The transverse-field Ising model on a polyhedron of 6 triangles and 6 quadrilaterals, at Γ = 4

With Pauli matrices on 11 sites, H = C − Γ Σ Xᵢ and C = Σ J ZᵢZⱼ over 21 bonds:
J = 2 on 3–4, 4–5, 7–11, 8–11
J = 1 on 1–4, 1–11, 2–3, 2–7, 3–6, 4–10, 4–11, 5–6, 5–9, 6–7, 6–8, 8–9, 10–11
J = −1 on 1–2, 3–5, 7–8, 9–10
Bound the lowest energy E₀.

Bounds are rounded outwards (lower ones down, upper ones up), and the values g(b) are rounded down before they are summed. Errors come from the printed bounds.

C is least, −19, in 2 configurations, such as {1,3,5,7,8,10} down, which frustrates 1–2, 4–11, 9–10. So −19 − 11×4 = −63 ≤ E₀ ≤ −44, the energy with every X = 1. Give each site half of its bonds' energy, of size at most ½Σ|J|. Xᵢ anticommutes with that, so E₀ ≥ −4×√(4² + 1.5²) − √(4² + 2²) − 4×√(4² + 2.5²) − 2×√(4² + 3.5²) ≥ −51.059.

No off-diagonal element is positive, so E₀ ≥ min Hψ/ψ over configurations, for any ψ > 0 (Barta). Take ψ = r^(C/2) with r = 0.8873. If flipping site i raises C by 2bᵢ, then Hψ/ψ = Σ g(bᵢ) with g(b) = −b/2 − 4×0.8873ᵇ, which is at least −5.233 at b = 7, −4.7 at 5, −4.48 at 4, −4.295 at 3, −4.15 at 2, −4.05 at 1, −4 at 0, −4.009 at −1, −4.081 at −2, −4.226 at −3, −4.454 at −4, −4.773 at −5, −5.738 at −7. The worst configuration at 7 of the 19 values of C:
C | configurations | down spins of the worst | Hψ/ψ
−19 | 2 | {1,3,5,7,8,10} | 6g(5) + g(4) + 4g(1) ≥ −48.88
−17 | 8 | {1,3,5,7,8} | 4g(5) + g(4) + 3g(3) + 2g(1) + g(−1) ≥ −48.274
−15 | 8 | {3,5,7,8} | 4g(5) + g(4) + 2g(3) + 2g(1) + 2g(−1) ≥ −47.988
−7 | 114 | {2,4,6} | g(7) + g(5) + g(4) + g(3) + 3g(1) + 3g(−1) + g(−5) ≥ −47.658
−1 | 248 | {2,4,9} | g(7) + 2g(3) + 2g(1) + 4g(−1) + g(−4) + g(−5) ≥ −47.186
5 | 218 | {2,6,9} | g(4) + 6g(1) + 2g(−3) + 2g(−7) ≥ −48.708
17 | 2 | {} | 4g(−1) + 4g(−3) + g(−4) + 2g(−7) ≥ −48.87
The other 12 values of C give at least −48.694, so Barta's bound is E₀ ≥ −48.88.

The eigenvector certifies −46.30398 ≤ E₀ ≤ −46.30397. It has mean X ≈ 0.94, and weight ≈ 0.012 on the 2 minima of C. Optimized Barta and Rayleigh bounds, with sizes counted after symmetry, and errors from that upper end relative to the 2.30397 that it gains below −44:
  log ψ ∝ C (1 parameter): −48.873 (112%) and −46.267 (1.6%)
  a weight per bond (7 parameters): −47.636 (58%) and −46.281 (1.0%)
  + ZᵢZⱼ at distance 2 (17 parameters, 0.1 s): −46.643 (15%) and −46.30311 (0.037%)
  + all ZᵢZⱼ (20 parameters): −46.538 (10%) and −46.30336 (0.026%)
  + any function of each bᵢ (32 parameters, 0.3 s): −46.359 (2.4%) and −46.30393 (<0.01%)
Minimizing ⟨H⟩ subject only to ⟨O†O⟩ ≥ 0 needs no enumeration. It gives −46.415 (4.8%; 65 moments) with O spanned by 1 and single Paulis, −46.415 (4.8%; 158 moments) with bond ZZ too and −46.3064 (0.11%; 1114 moments, 2 s) with all bond strings.

The two simple lower bounds at other fields, each retuned, with wC shared out among the sites and the rest bounded by C's minimum:
Γ | w | anticommutation ≥ | r | Barta ≥ | E₀ ≤
0.25 | 0.15 | −20.86 | 0.586 | −19.72 | −19.16
1 | 0.5 | −26.35 | 0.728 | −23.42 | −21.35
3 | 1 | −41.87 | 0.8573 | −39.25 | −36.20
10 | 1 | −113.07 | 0.9514 | −112.05 | −110.85